Young-diagram inequalities for an SU(4) strip with three sites, two pentagons and one hexagon per cell

For each n ∈ ℤ, the sites aₙ, bₙ and cₙ have four states (colours), P swaps two sites, and

H = Σₙ [2 P(aₙ, bₙ) + P(aₙ, bₙ₊₁) + P(bₙ, cₙ₊₁) + P(cₙ, aₙ₊₂) + P(cₙ, cₙ₊₁)].

Bound the ground-state energy per cell, e, in exact rationals.

Bounds are rounded outwards (lower ones down, upper ones up), but values after ≈ are rounded to the nearest. The gap and percentages come from the printed bounds.

Averaged over n, let x = ⟨P(aₙ, bₙ)⟩, y = ⟨P(aₙ, bₙ₊₁)⟩, z = ⟨P(bₙ, cₙ₊₁) + P(cₙ, aₙ₊₂)⟩/2 and u = ⟨P(cₙ, cₙ₊₁)⟩, so that e = 2x + y + 2z + u. A block here is two groups of sites, with one coupling inside each and one between them. The sum P(A) of all swaps in a group equals Σ(column − row) over the boxes of its Young diagram, which has at most four rows and is written by row lengths. The swaps across are P(A; B) = P(A ∪ B) − P(A) − P(B), and α⊗β → γ gives the diagrams of A, B and A ∪ B. A block's lowest level, averaged over its images under the lattice's symmetries, is a linear inequality on the means, and a linear program combines these.

Single bonds give x ≥ −1, y ≥ −1, z ≥ −1 and u ≥ −1, so e ≥ −2 − 1 − 2 − 1 = −6. Such blocks of three or four gain nothing in x, y, z and u alone.

Blocks of five sites:
- P(b₁, c₁, c₃, a₄; c₂) is least for [211]⊗[1] → [2111], at −5 + 2 = −3, so z + u ≥ −3/2 (the last optimum had −2).
Then e = 2x + y + z + (z + u) ≥ −2 − 1 − 1 − 3/2 = −11/2 = −5.5. An optimal point is x = −1, y = −1, z = −1, u = −1/2. Such blocks of six gain nothing in x, y, z and u alone.

Bring in the uncoupled p = ⟨P(aₙ, aₙ₊₁) + P(bₙ, bₙ₊₁)⟩/2, which must cancel in the end:
- P(a₁, b₁, a₂, b₃, c₃; b₂) is least for [221]⊗[1] → [2211], at −5 + 2 = −3, tied with [311]⊗[1] → [3111], so x + y + z + 2p ≥ −3.
- 2P(b₁, b₂; a₁) − P(b₁, b₂) is least for [11]⊗[1] → [111], at 2(−3 + 1) − (−1) = −3, tied with [2]⊗[1] → [21], so 2x + 2y − p ≥ −3.
Then e = x + (1/5)(x + y + z + 2p) + (2/5)(2x + 2y − p) + (4/5)z + (z + u) ≥ −1 − 3/5 − 6/5 − 4/5 − 3/2 = −51/10 = −5.1. An optimal point is x = −1, y = −3/5, z = −1, u = −1/2, p = −1/5.

Bring in the uncoupled q = ⟨P(aₙ, cₙ₊₁) + P(cₙ, bₙ₊₂)⟩/2 and r = ⟨P(bₙ, cₙ₊₂) + P(cₙ, aₙ₊₃)⟩/2, which must cancel in the end:
- P(b₁, a₂, b₂, c₂; a₁, c₃) is least for [211]⊗[2] → [2211], at −5 + 2 − 1 = −4, tied with [22]⊗[11] → [2211], [22]⊗[2] → [222] and [31]⊗[11] → [3111], so x + y + z + u + p + 2q + r ≥ −4.
- 2P(a₁, c₂; b₁) − P(a₁, c₂) is least for [11]⊗[1] → [111], at 2(−3 + 1) − (−1) = −3, tied with [2]⊗[1] → [21], so 2x + 2z − q ≥ −3.
- 2P(b₁, c₃; c₂) − P(b₁, c₃) is least for [11]⊗[1] → [111], at 2(−3 + 1) − (−1) = −3, tied with [2]⊗[1] → [21], so 2z + 2u − r ≥ −3.
Then e = (1/17)x + (4/17)(x + y + z + u + p + 2q + r) + (1/17)(x + y + z + 2p) + (6/17)(2x + 2y − p) + (8/17)(2x + 2z − q) + (5/17)(z + u) + (4/17)(2z + 2u − r) ≥ −1/17 − 16/17 − 3/17 − 18/17 − 24/17 − 15/34 − 12/17 = −163/34 ≈ −4.7941. An optimal point is x = −1, y = −23/34, z = −21/34, u = −15/17, p = −6/17, q = −4/17, r = 0.

All two-group blocks of up to six among nine consecutive sites (ordered a₁, b₁, c₁, a₂, …), with 16 unknowns, give e ≥ −4.6817 from 13 inequalities, a separate certificate that is not printed. The uncoupled p, q and r were picked with hindsight, by trying subsets of the means in this program's certificate.

From above, take products of antisymmetrized blocks. A swap is −1 inside one, and between blocks its mean is the chance of equal colours. Periods of 1, 2, 3 and 4 cells were searched.
- Single sites, repeated every two cells: give colour 1 to a₁, a₂, colour 2 to b₁, c₁ and colour 3 to b₂, c₂. Then x = 0, y = 0, z = 0 and u = 0, so e ≤ 0.
- Pairs, repeated every three cells: antisymmetrize a₁b₁ in colours {1, 2}, c₁c₂ in colours {3, 4}, a₂b₂ in colours {3, 4} and a₃b₃ in colours {1, 2}; give colour 1 to c₃. Then x = −1, y = (2×0 + 1/2)/3 = 1/6, z = 0 and u = (−1 + 2×0)/3 = −1/3, so e ≤ −13/6 ≈ −2.1667.
- Up to four sites, repeated every four cells: antisymmetrize a₁b₁a₂b₂ in a singlet, c₁c₂a₄b₄ in a singlet and a₃b₃c₃c₄ in a singlet. Then x = −1, y = (−1 + 3×1/4)/4 = −1/16, z = (6×1/4 − 2×1)/8 = −1/16 and u = (−2×1 + 2×1/4)/4 = −3/8, so e ≤ −41/16 = −2.5625.

Numerically, weighted clusters of 8 sites certify e ≥ −5.035 (0.5 s for the best cluster tried), and a matrix-product state of bond dimension 32 certifies e ≤ −3.077 (20 s). The gap between the rational bounds −4.6817 (from all two-group blocks) and −41/16 is 2.12, about 46% of the best upper bound's depth below the infinite-temperature energy of 1.5.

The matrix-product state has x = −0.901, y = −0.253, z = −0.307, u = −0.408, p = 0.073, q = −0.115 and r = 0.139 (uncertified).